Slicing a valley into transverse oscillators

(a) A particle in two dimensions has H = −∇² + V with V = 2x⁴ − 3x³ + (x² + 4)²(y − x)² (ħ²/2m = 1). E₀ is its lowest energy. Bound E₀ from below by solving for y at fixed x, and from above by a trial state.
(b) As in (a), with V = 2x⁴ − 4x³ + (x² + 4)²(y − x)².

Bounds are rounded outwards (lower ones down, upper ones up). Gaps and percentages come from the rounded numbers as printed.

(a) At fixed x the y oscillator has energy at least x² + 4. So E₀ is at least the lowest level of a particle on the line, for which now V = 2x⁴ − 3x³ + x² + 4. For real W(x), integrating ‖ψ′ + Wψ‖² by parts gives H = A†A + U, with A = d/dx + W and U = V + W′ − W². As A†A ≥ 0, E₀ ≥ inf U, and a number lies under U if the difference can be written with no negative term.

With W = ax, U = 2x⁴ − 3x³ + (1 − a²)x² + a + 4, and inf U is largest near a = 0.562. For W = x,
  W′ = 1 and W² = x²
  U = 2x⁴ − 3x³ + 5
  U − 31/8 = 2x⁴ − 3x³ + 9/8 = (x − 9/8)²[2(x + 3/8)² + 9/16] + 117/2048 ≥ 0
so E₀ ≥ 31/8 > 3.87.

With W = bx + a, U = 2x⁴ − 3x³ + (1 − b²)x² − 2abx − a² + b + 4, and inf U is largest near a = −0.449 and b = 1.08. For W = x − 1/2,
  W′ = 1 and W² = x² − x + 1/4
  U = 2x⁴ − 3x³ + x + 19/4
  U − 9/2 = 2x⁴ − 3x³ + x + 1/4 = 2(x² − 3x/4 − 1/3)² + 5x²/24 + 1/36 ≥ 0
so E₀ ≥ 9/2 = 4.5.

Upper bound, in the plane. Under ψ², let x and y − κx be independent Gaussians with variances α and β, and means x₀ and 0. The Gaussian has ⟨H⟩ = 1/(4α) + 1/(4β) + κ²/(4β) + 2x₀⁴ − 3x₀³ + 12x₀²α − 9x₀α + 6α² + β(x₀⁴ + 6x₀²α + 8x₀² + 3α² + 8α + 16) + (1 − κ)²(x₀⁶ + 15x₀⁴α + 8x₀⁴ + 45x₀²α² + 48x₀²α + 15α³ + 16x₀² + 24α² + 16α), and α = 1/4, β = 1/6, κ = 5/6 and x₀ = 1/4 give E₀ ≤ 1 + 3/2 + 25/24 − 5/128 + 1603/512 + 31565/147456 < 6.85.

So 4.50 ≤ E₀ ≤ 6.85, a gap of 30% of the zero-point energy (7.73). Numerically (uncertified) E₀ ≈ 6.666. On the same scale the lower bounds 3.87 and 4.50 miss it by 36% and 28%, and the upper by 2.4%. The problem on the line has its level near 5.151, so slicing causes 70% of the best lower bound's miss.

(b) At fixed x the y oscillator has energy at least x² + 4. So E₀ is at least the lowest level of a particle on the line, for which now V = 2x⁴ − 4x³ + x² + 4.

With W = ax², U = (2 − a²)x⁴ − 4x³ + x² + 2ax + 4, and inf U is largest near a = 0.390. For W = x²/2,
  W′ = x and W² = x⁴/4
  U = 7x⁴/4 − 4x³ + x² + x + 4
  U − 3 = 7x⁴/4 − 4x³ + x² + x + 1 = (7/4)(x² − 8x/7 − 1/2)² + (4/9)(x − 9/8)² + 5x²/252 ≥ 0
so E₀ ≥ 3.

With W = bx² + a, U = (2 − b²)x⁴ − 4x³ + (1 − 2ab)x² + 2bx + 4 − a², and inf U is largest near a = −0.393 and b = 0.529. For W = x²/2 − 1/2,
  W′ = x and W² = x⁴/4 − x²/2 + 1/4
  U = 7x⁴/4 − 4x³ + 3x²/2 + x + 15/4
  U − 29/8 = 7x⁴/4 − 4x³ + 3x²/2 + x + 1/8 = (7/4)(x² − 8x/7 − 1/4)² + 5x²/56 + 1/64 ≥ 0
so E₀ ≥ 29/8 > 3.62.

Upper bound, in the plane. The Gaussian has ⟨H⟩ = 1/(4α) + 1/(4β) + κ²/(4β) + 2x₀⁴ − 4x₀³ + 12x₀²α − 12x₀α + 6α² + β(x₀⁴ + 6x₀²α + 8x₀² + 3α² + 8α + 16) + (1 − κ)²(x₀⁶ + 15x₀⁴α + 8x₀⁴ + 45x₀²α² + 48x₀²α + 15α³ + 16x₀² + 24α² + 16α), and α = 1/4, β = 5/32, κ = 7/8 and x₀ = 1/2 give E₀ ≤ 1 + 8/5 + 49/40 − 3/4 + 825/256 + 227/1024 = 33379/5120 < 6.52.

So 3.62 ≤ E₀ ≤ 6.52, a gap of 31% of the zero-point energy (9.50). Numerically (uncertified) E₀ ≈ 6.122. On the same scale the lower bounds 3.00 and 3.62 miss it by 33% and 26%, and the upper by 4.2%. The problem on the line has its level near 4.406, so slicing causes 69% of the best lower bound's miss.